Choosing moments to bound the energy of a C₁₁H₁₁ radical with one square in the Pariser–Parr–Pople model

The molecule is C₁₁H₁₁, with the SMILES [CH2]C(=C)C=CC1=C(C=C)C=C1. Its 11 carbons, numbered in that order, have one π orbital each, and the 11 bonds are 1–2–3, 4–5–6–7–8–9, 10–11, 2–4, 6–11 and 7–10. The Hamiltonian is H = −t Σ hᵢⱼ + U Σ nᵢ↑nᵢ↓ + Σ Vᵢⱼ(nᵢ − 1)(nⱼ − 1), where hᵢⱼ = Σσ (c†ᵢσ cⱼσ + h.c.) hops along a bond. Here t = 2.4 eV and U = 11.26 eV. The geometry is idealized as flat, with bonds of 1.4 Å, regular rings, radial bonds from the rings and 120° angles in the chains; 1–2–4–5, 2–4–5–6, 4–5–6–7 and 6–7–8–9 are trans. The last sum has each pair of atoms once. At r Å apart, Vᵢⱼ is Ohno's form U/√(1 + (Ur/14.4)²) rounded to 0.01 eV, which at the shortest distances gives 7.59 eV at 1.40 Å, 6.11 eV at 1.98 Å and 5.25 eV at 2.425 Å.

E₀ is the lowest energy of this finite lattice model with 11 π electrons. Which of 11 families of constraints raise a lower bound on it most cheaply?

Bounds are rounded outwards (lower ones down, upper ones up), and in the table of candidates, shares between 1.5% and 2% are rounded down. Unless stated otherwise, gaps and percentages come from the printed numbers.

The Hückel levels are ±5.562, ±4.408, ±2.903, ±2.136 and 0 (three times) eV, so 11 free electrons leave an open shell, with three in the three orbitals at 0 eV, at a total of −30.02 eV. With the interaction, the best determinant found gives E₀ ≤ −20.433 eV, and a Lanczos vector of spin 1/2 over 213,444 determinants gives E₀ ≤ −21.508 eV. Their difference, 1.075 eV, serves as the correlation energy.

A ground state chosen with total Sᶻ = ½ makes the matrix ⟨A†B⟩ positive semidefinite for A, B in any list of operators, and has ⟨A†(Σnᵢ − 11)⟩ = ⟨A†(Sᶻ − ½)⟩ = 0, so the least ⟨H⟩ under these conditions is a lower bound. The first list has 1, cᵢσ, nᵢ, nᵢ↑nᵢ↓, cᵢ↑cᵢ↓, the spins Sᵢ and their adjoints. Averaging over particle–hole conjugation leaves 462 unknown moments, and the bound is −30.019 eV, which up to rounding is no better than dropping the interaction. No state has the optimal moments found. They make atom 2 empty, single and double with probabilities p₀ = 0.000, p₁ = 1.000 and p₂ = 0.000, for which Cauchy–Schwarz limits √(⟨h₁₂⟩² + ⟨h₂₃⟩² + ⟨h₂₄⟩²) to √(8p₁)(√p₀ + √p₂) = 0.00, yet they have √(1.253² + 1.253² + 0.891²) = 1.98.

At atom 2 the equations of motion are
  [c₂↑, H] = −2.4c₁↑ − 2.4c₃↑ − 2.4c₄↑ + 11.26n₂↓c₂↑ + φc₂↑,
  [n₂↓c₂↑, H] = 11.26n₂↓c₂↑ + φn₂↓c₂↑ − 2.4(n₂↓c₁↑ − S⁻₂c₁↓ + c†₁↓c₂↑c₂↓) − 2.4(n₂↓c₃↑ − S⁻₂c₃↓ + c†₃↓c₂↑c₂↓) − 2.4(n₂↓c₄↑ − S⁻₂c₄↓ + c†₄↓c₂↑c₂↓),
where φ = 7.59(n₁ − 1) + 7.59(n₃ − 1) + 7.59(n₄ − 1) + 5.25(n₅ − 1) + … is the potential of the other atoms.
They suggest some of these 11 candidates, each taken together with adjoints, spin-rotated images and i ↔ j:
- Hubbard operators: nᵢ↓cᵢ↑ on the 11 atoms
- bond hops: c†ᵢσ cⱼσ′ on the 11 bonds
- spin-dressed electrons: Sᶻᵢcⱼ↑ + S⁻ᵢcⱼ↓ on the 11 bonds
- charge-dressed electrons: nᵢcⱼ↑ on the 11 bonds
- pair-dressed holes: c†ⱼ↓cᵢ↑cᵢ↓ on the 11 bonds
- spin twists: Sᵢ×Sⱼ on the 11 bonds
- spin-dressed Hubbard operators: Sᶻᵢ(nⱼ↓ − ½)cⱼ↑ + S⁻ᵢ(nⱼ↑ − ½)cⱼ↓ on the 11 bonds
- distant charge dressings: nᵢcₖ↑ on the 12 pairs i, k two bonds apart
- distant pairs: cᵢσ cₖσ′ on the 12 pairs i, k two bonds apart
- two-site density matrices: ρ ⪰ 0 on the 11 bonds
- three-site density matrices: ρ ⪰ 0 on the 14 connected triples

Each round tries every candidate left. The table gives the share of the remaining gap that it closes, and in brackets the moments that it adds. Of those that close at least 2% and a third of the round's largest share, the best per added moment is kept. A row ends when its family is kept, and too large means over 3500 moments. Nothing tried in round 5 reaches 2%, so we stop there. Figures for sets whose bounds aren't printed use unrounded values.

candidate | round 1 | round 2 | round 3 | round 4 | round 5
Hubbard operators | 47% (165)
bond hops | 70% (717) | 54% (695)
spin-dressed electrons | 0% (465) | 17% (630) | 31% (560)
charge-dressed electrons | 39% (435) | 46% (600) | 21% (558) | 42% (900) | too large
pair-dressed holes | 25% (412) | 1.6% (588) | 6% (560) | 27% (930) | too large
spin twists | 0% (223) | 0% (223) | 1% (443) | 1.8% (401) | 1% (317)
spin-dressed Hubbard operators | 0% (493) | 1% (630) | 2% (630) | 1.8% (930) | too large
distant charge dressings | 1% (499) | 40% (661) | 20% (611) | 24% (1075) | too large
distant pairs | 1% (330) | 0% (306) | 0.4% (253) | 1% (253) | 1% (253)
two-site density matrices | 22% (33) | 12% (0) | 2% (0) | 13% (0) | 0% (0)
three-site density matrices | 52% (1273) | 41% (1204) | 37% (1036) | 47% (924)

round | added | moments | largest block | seconds for the kept set | E₀ ≥ | gap/correlation energy
1 | Hubbard operators | 627 | 22 | 0.2 | −26.024 | 420%
2 | bond hops | 1322 | 44 | 2.4 | −23.578 | 193%
3 | spin-dressed electrons | 1882 | 44 | 5.7 | −22.943 | 133%
4 | three-site density matrices | 2806 | 44 | 20 | −22.273 | 71%

The distant charge dressings work together with the Hubbard operators: they raise the bound by 0.068 eV in round 1, but by 1.814 eV in round 2. Once the bond hops are in, the gain from charge-dressed electrons falls from 2.066 eV to 0.438 eV. Leaving one family out of the final set multiplies its gap by 1.08 (Hubbard operators), 2.6 (bond hops), 1.72 (spin-dressed electrons) and 1.88 (three-site density matrices).

Here are some uncertified moments of the optima found, beside the trial state's. Some spin correlations are left out.

moment | round 1 | round 2 | round 4 | trial state
⟨n₁↑n₁↓⟩ | 0.066 | 0.094 | 0.100 | 0.103
⟨n₂↑n₂↓⟩ | 0.219 | 0.203 | 0.204 | 0.202
⟨n₃↑n₃↓⟩ | 0.080 | 0.097 | 0.105 | 0.106
⟨n₄↑n₄↓⟩ | 0.164 | 0.156 | 0.168 | 0.163
⟨n₅↑n₅↓⟩ | 0.201 | 0.187 | 0.190 | 0.184
⟨h₁₂⟩ | 1.152 | 1.204 | 1.160 | 1.189
⟨h₂₃⟩ | 1.214 | 1.212 | 1.173 | 1.205
⟨h₂₄⟩ | 0.977 | 0.910 | 0.894 | 0.791
⟨h₄₅⟩ | 1.321 | 1.339 | 1.335 | 1.381
⟨h₅₆⟩ | 1.239 | 1.149 | 1.139 | 1.072
⟨S₁·S₂⟩ | – | – | −0.233 | −0.244
⟨S₂·S₃⟩ | – | – | −0.233 | −0.247
⟨S₂·S₄⟩ | – | – | −0.138 | −0.108
⟨S₄·S₅⟩ | – | – | −0.281 | −0.302

The mean occupations per one-electron orbital, each rounded on its own, are:

level | round 1 | round 2 | round 4 | trial state
−5.562 | 1.998 | 1.993 | 1.977 | 1.968
−4.408 | 1.991 | 1.982 | 1.964 | 1.954
−2.903 | 1.980 | 1.961 | 1.937 | 1.918
−2.136 | 1.957 | 1.944 | 1.911 | 1.865
0.000 | 1.000 | 1.000 | 1.000 | 1.000
2.136 | 0.043 | 0.056 | 0.089 | 0.135
2.903 | 0.020 | 0.039 | 0.063 | 0.082
4.408 | 0.009 | 0.018 | 0.036 | 0.046
5.562 | 0.002 | 0.007 | 0.023 | 0.032

With the multipliers checked in interval arithmetic, the families kept give −22.273 ≤ E₀ ≤ −21.508 eV. For the plain Hubbard model on the same graph, in units of t, here is the bracket with the first list and Hubbard operators, and the share of it that one more family closes. Families that would need 1800 moments or more in the original model are left out.

model | Hubbard, U = 1t | Hubbard, U = 2t | Hubbard, U = 4t
E₀ ≤ | −10.274 | −8.457 | −5.934
E₀ ≥ | −10.667 | −9.161 | −6.965
bond hops | 1% | 3% | 5%
spin-dressed electrons | 65% | 62% | 59%
charge-dressed electrons | 8% | 10% | 13%
pair-dressed holes | 7% | 6% | 5%
spin twists | 0% | 0% | 0%
spin-dressed Hubbard operators | 8% | 13% | 23%
distant charge dressings | 18% | 12% | 6%
distant pairs | 0% | 0% | 0%
two-site density matrices | 0% | 0% | <0.1%